Particular solutions in a notched pentagon

The vertices are A(0, 0), B(2, 1), C(3, 0), D(4, 4) and E(0, 2), anticlockwise. Enclose the lowest eigenvalues of the continuum −∇² with hard walls.

Bounds are rounded outwards (lower ones down, upper ones up), and the relative error ε is rounded up.

In polar coordinates about a corner, with θ = 0 on the next side and continuous across the polygon, write [ν] = J_ν(1.78r) sin νθ. If ν is a multiple of 180°/angle, this vanishes on both adjacent sides. The sum u of the terms below solves −∇²u = 1.78²u exactly, and is fitted to be small on the walls. Every fit starts from an accurate finite-element estimate of the level.

corner | angle | terms | r, θ at (2.2, 2) | value there
A | 63.43° | −2.15[2.838] + 4.96[5.675] | 2.973, 15.7° | 0.6117
B | 251.57° | 1.62[0.716] − 0.6[1.431] + 1.95[2.147] + 2.25[2.862] − 0.37[3.578] + 0.07[4.293] + 1.57[5.009] + 0.27[5.724] | 1.020, 123.7° | 0.3831
C | 59.04° | 0.85[3.049] | 2.154, 35.8° | 0.3326
D | 49.40° | −1.68[3.644] | 2.691, 21.4° | −0.6726
E | 116.57° | 0.63[1.544] − 0.79[3.088] − 0.56[4.633] | 2.200, 90.0° | 0.3436

side | u at its midpoint, corner by corner | proved bound on its size along the side
AB | −0.3379 + 0.3911 − 0.0492 = 0.0040 | 0.017
BC | 0.025 − 0.099 + 0.070 = −0.004 | 0.023
CD | 0.636 − 0.372 − 0.251 = 0.013 | 0.023
DE | 0.4662 − 0.6495 + 0.1987 = 0.0154 | 0.020
EA | −0.086 − 0.199 + 0.286 = 0.001 | 0.021

On the disc of radius 0.95 about (2.2, 2), the angular mean of u is 0.998 J₀(1.78r), whose square integrates to 0.998²π×0.95²(J₀² + J₁²), with J₀ = 0.403 and J₁ = 0.577 at the rim. So ‖u‖ ≥ 1.18. Then ε = (wall maximum)√area/‖u‖ ≤ 0.023√8.5/1.18 ≤ 0.057, and Moler–Payne puts a level between 1.78²/(1 ± ε), in [2.99, 3.36]. It is λ₁, since finite elements prove λ₂ ≥ 5.34. Longer sums, with the wavenumber refitted, give:

terms | relative error ε | lower | upper | time
16 | 0.065 | 3.00 | 3.42 | 0.2 s
24 | 0.0028 | 3.190 | 3.208 | 0.2 s
32 | 0.00043 | 3.1976 | 3.2004 | 0.4 s
40 | 8.5×10⁻⁵ | 3.19872 | 3.19928 | 0.5 s
48 | 8.9×10⁻⁶ | 3.198973 | 3.199031 | 0.6 s

With one corner left out and all 32 terms placed at the others, ε is 0.54 without B (ν = 0.716), 0.012 without E (ν = 1.544), 0.00045 without A (ν = 2.838), 0.00030 without C (ν = 3.049) and 0.00025 without D (ν = 3.644).

Higher levels are enclosed in the same way, and numbered by finite-element bounds on their neighbours.

level | the one before ≤ | the next ≥ | ε, 48 terms | enclosure
2 | 3.20 | 8.15 | 1.7×10⁻⁵ | 5.38392 to 5.38411
3 | 5.39 | 9.21 | 2.6×10⁻⁵ | 8.27230 to 8.27274
4 | 8.28 | 12.4 | 7.7×10⁻⁶ | 9.34750 to 9.34765